Weighted Anderson clusters for the spin-(1, ½, ½) Heisenberg double sawtooth chain

Each cell n ∈ ℤ has spins aₙ, bₙ and cₙ of lengths 1, ½ and ½ (ħ = 1), and

H = Σₙ [aₙ·bₙ + aₙ·cₙ + bₙ·aₙ₊₁ + cₙ·aₙ₊₁ + aₙ·aₙ₊₁].

Bound the ground-state energy per cell, e, by sharing each coupling among its copies in a finite cluster, equally and then optimally.

Gaps come from the printed, rounded bounds.

If the translates of K add up to H, then e is at least K's lowest level. All bounds are verified and rounded outwards. On the consecutive sites a₁, b₁, c₁, a₂ (written a₁…a₂), equal shares give

K = a₁·b₁ + a₁·c₁ + b₁·a₂ + c₁·a₂ + a₁·a₂.

For total spin 0, with a₁ + b₁ of length ½ or 3/2, the matrix is [[−8/3, −√2/3], [−√2/3, −7/3]]. The sectors of K begin at −3 for total spin 0 (2 multiplets), −2 for 1 (4), 0 for 2 (3) and 3 for 3 (1). So e ≥ −3.

On a₁…b₂, equal shares give

K = (1/2) (a₁·b₁ + a₂·b₂) + a₁·c₁ + b₁·a₂ + c₁·a₂ + a₁·a₂.

The sectors of K begin at −(8 + √17)/4 ≈ −3.031 for total spin ½ (6 multiplets), −2.443 for 3/2 (7), −0.204 for 5/2 (4) and 3 for 7/2 (1). So e ≥ −3.031.

The lowest multiplet has ⟨a₁·b₁⟩ = 0.05 and ⟨a₂·b₂⟩ = −0.55. To first order, moving part of a positive coupling to a copy with a higher mean raises the level. Optimizing and rounding gives

K = 0.75 a₁·b₁ + 0.25 a₂·b₂ + a₁·c₁ + b₁·a₂ + c₁·a₂ + a₁·a₂.

The sectors of K begin at −(16 + √57)/8 ≈ −2.944 for total spin ½, −2.205 for 3/2, −0.092 for 5/2 and 3 for 7/2. So e ≥ −2.944. This cluster's −2.943 in the table below uses the shares before rounding.

Matrix-product states of bond dimension χ give e ≤ −2.048 (χ = 2), −2.243 (χ = 4), −2.309 (χ = 8), −2.338 (χ = 16) and −2.339 (χ = 32 to 48). For 10 of the 20 clusters tried, picked by their results, the table has the lower bound with equal shares, that level's total spin, and the bound with optimized shares. A gap is the distance to −2.339 as a fraction of |e| ≈ 2.339.

cluster | spins | states | equal shares | total spin | gap | optimized | gap | time
a₁…a₂ | 4 | 36 | −3 | 0 | 28% | −3 | 28% | 0.01 s
a₁…b₂ | 5 | 72 | −3.031 | ½ | 30% | −2.943 | 26% | 0.01 s
a₁…c₂ | 6 | 144 | −2.898 | 2 | 24% | −2.816 | 20% | 0.02 s
a₁…a₃ | 7 | 432 | −2.5 | degenerate | 6.9% | −2.469 | 5.6% | 0.07 s
b₁…c₃ | 8 | 576 | −3.147 | 1 | 35% | −2.777 | 19% | 0.04 s
a₁…b₃ | 8 | 864 | −2.699 | ½ | 15% | −2.469 | 5.6% | 0.2 s
c₁…a₄ | 8 | 864 | −2.699 | ½ | 15% | −2.469 | 5.6% | 0.2 s
a₁…c₃ | 9 | 1728 | −2.723 | 1 | 16% | −2.464 | 5.3% | 0.4 s
a₁…a₄ | 10 | 5184 | −2.486 | 1 | 6.3% | −2.402 | 2.7% | 0.5 s
c₁…a₅ | 11 | 10368 | −2.575 | ½ | 10% | −2.402 | 2.7% | 2 s

So −2.402 ≤ e ≤ −2.339. The lower bound comes from the row c₁…a₅, whose shares are listed below. Optimized, a₁…a₃ already beats the −2.486 of ten spins with equal shares. The cluster b₁…c₃, which cuts a₁·b₁, a₁·c₁, a₁·a₂ on the left and b₃·a₄, c₃·a₄, a₃·a₄ on the right, leaves an optimized gap of 0.438, which is 3.4 times the 0.130 of c₁…a₄, which cuts a₁·c₁, b₁·a₂, a₁·a₂ on the left and a₄·b₄, a₄·c₄, a₄·a₅ on the right.

On c₁…a₅, the rounded shares below, listed from left to right, prove e ≥ −2.402. At the optimum, some state of the lowest level gives all copies of a term one mean. The means are uncertified.

term | copies' means at equal shares | new shares | common mean at the optimum | trial state
aₙ·bₙ | −0.37, −0.53, −0.19 | 0.15, 0.52, 0.33 | −0.521 | −0.543
aₙ·cₙ | −0.79, −0.73, −0.67 | 0.15, 0.52, 0.33 | −0.523 | −0.543
bₙ·aₙ₊₁ | −0.66, −0.34, −0.75 | 0.33, 0.52, 0.15 | −0.522 | −0.543
cₙ·aₙ₊₁ | −0.90, −0.26, −0.13, −0.22 | 0, 0.33, 0.52, 0.15 | −0.520 | −0.543
aₙ·aₙ₊₁ | −0.29, −0.35, −0.93 | 0.23, 0.54, 0.23 | −0.316 | −0.167

Periodic rings have the uncertified energies per cell −2.3387 for 3 cells (above [−2.402, −2.339]) and −2.3464 for 4 (inside).

With coupling J on aₙ·aₙ₊₁, the cluster a₁…b₂ has these rounded best shares. The upper bounds use χ ≤ 16.

J | equal-share bound | shares of aₙ·bₙ | e ≥ | e ≤
0.25 | −2.848 | 1, 0 | −2.75 | −2.623
0.5 | −2.710 | 1, 0 | −2.5 | −2.469
1.5 | −3.631 | 0.9, 0.1 | −3.467 | −2.616
2 | −4.375 | 1, 0 | −4 | −3.116